The order of the levels of the field of a Gaussian charge

In the continuum in three dimensions, H = −½∇² + V(r) in atomic units, with V(r) = −erf(3r)/r. A level's label starts with its number of radial nodes plus ℓ + 1. In what order do the lowest levels come, and how short a proof does each step have?

Bounds are rounded outwards (lower ones down, upper ones up), and each staircase's heights away from the curve that it bounds, sometimes with an extra margin. Gaps between levels come from the printed numbers.

At a fixed energy ε, w = √r times the radial function obeys w″ = Qw in the variable ln r, with Q = (ℓ + ½)² + 2r²(V − ε). By Sturm's theorem its zeros count the sector's levels below ε, and raising Q can only remove zeros. So a staircase above Q can prove that one level is below ε, and a staircase below Q that the next is above. The table lists consecutive levels from a validated integration, with the running number of states, not counting spin. It then gives the gap to the next level, between the middles of their intervals and relative to the lower one's binding energy, a separating ε, and the fewest steps found for the two staircases, with at most 60 each and round radii.

level | E between | states | gap | ε | steps
1s | −0.4472 and −0.4471 | 1 | 72% | −0.17 | 4 + 3
2p | −0.12494 and −0.12493 | 4 | 5.4% | – | none found
2s | −0.11819 and −0.11818 | 5 | 53% | −0.07 | 6 + 3
3d | −0.0555556 and −0.0555555 | 10 | 0.040% | – | none found
3p | −0.0555335 and −0.0555334 | 13 | 3.6% | – | none found
3s | −0.05352 and −0.05351 | 14 | 42% | −0.035 | 8 + 4
4f | −0.031250001 and −0.031249999 | 21 | 0.000046% | – | none found
4d | −0.031249986 and −0.031249985 | 26 | 0.031% | – | none found
4p | −0.03124020 and −0.03124019 | 29 | – | – | –

On a step of height ±k², let a be k times its length in ln r. Then y = w′/w becomes k(y + k tanh a)/(k + y tanh a) for +k², and k(y − k tan a)/(k + y tan a) for −k². A finite first step starts w at y = k, and the last step adds a zero if it's entered with y < −k. A wall is an infinitely high step, which starts w at zero or ends the count. Each row gives the radius where a step ends, its height (proved in interval arithmetic), a, the new y and the zeros so far. The proof itself uses unrounded a and y.

For 1s < −0.17, Q = 0.25 + 0.34r² − 2r erf(3r), and a staircase above Q must give at least one zero:
r | height | a | y | zeros
0.89 | 0.26 | – | 0.5099 | 0
4.9 | −1.26 | 1.915 | −13.58 | 0
8.2 | 6.72 | 1.335 | 3.181 | 1
∞ | wall | – | – | 1

For 2p > −0.17, Q = 2.25 + 0.34r² − 2r erf(3r), and a staircase below Q must give no zeros:
r | height | a | y | zeros
1.15 | 0.399 | – | 0.6317 | 0
6.7 | −0.692 | 1.466 | −0.8854 | 0
∞ | 4.112 | – | k ≈ 2.028 | 0

For 2s < −0.07, Q = 0.25 + 0.14r² − 2r erf(3r), and a staircase above Q must give at least two zeros:
r | height | a | y | zeros
0.51 | 0.26 | – | 0.5099 | 0
1.1 | −0.7 | 0.6431 | −0.08037 | 0
4.2 | −1.78 | 1.787 | 4.695 | 1
10 | −5.68 | 2.067 | −3.451 | 1
17 | 6.72 | 1.376 | 6.825 | 2
∞ | wall | – | – | 2

For 3d > −0.07, Q = 6.25 + 0.14r² − 2r erf(3r), and a staircase below Q must give no zeros:
r | height | a | y | zeros
3.5 | 0.964 | – | 0.9818 | 0
13.5 | −0.893 | 1.276 | −0.4814 | 0
∞ | 4.764 | – | k ≈ 2.183 | 0

For 3s < −0.035, Q = 0.25 + 0.07r² − 2r erf(3r), and a staircase above Q must give at least three zeros:
r | height | a | y | zeros
0.55 | 0.3 | – | 0.5477 | 0
1.2 | −0.8 | 0.6978 | −0.1336 | 0
4.5 | −2 | 1.869 | 3.414 | 1
7.1 | −7.3 | 1.232 | −0.9276 | 1
21.5 | −10.3 | 3.556 | −2.679 | 2
26 | −4.4 | 0.3986 | −7.711 | 2
39 | 28.8 | 2.176 | 6.198 | 3
∞ | wall | – | – | 3

For 4f > −0.035, Q = 12.25 + 0.07r² − 2r erf(3r), and a staircase below Q must give no zeros:
r | height | a | y | zeros
6.7 | 1.99 | – | 1.411 | 0
9.6 | −0.5 | 0.2543 | 0.8079 | 0
24 | −2.04 | 1.309 | −1.453 | 0
∞ | 4.56 | – | k ≈ 2.135 | 0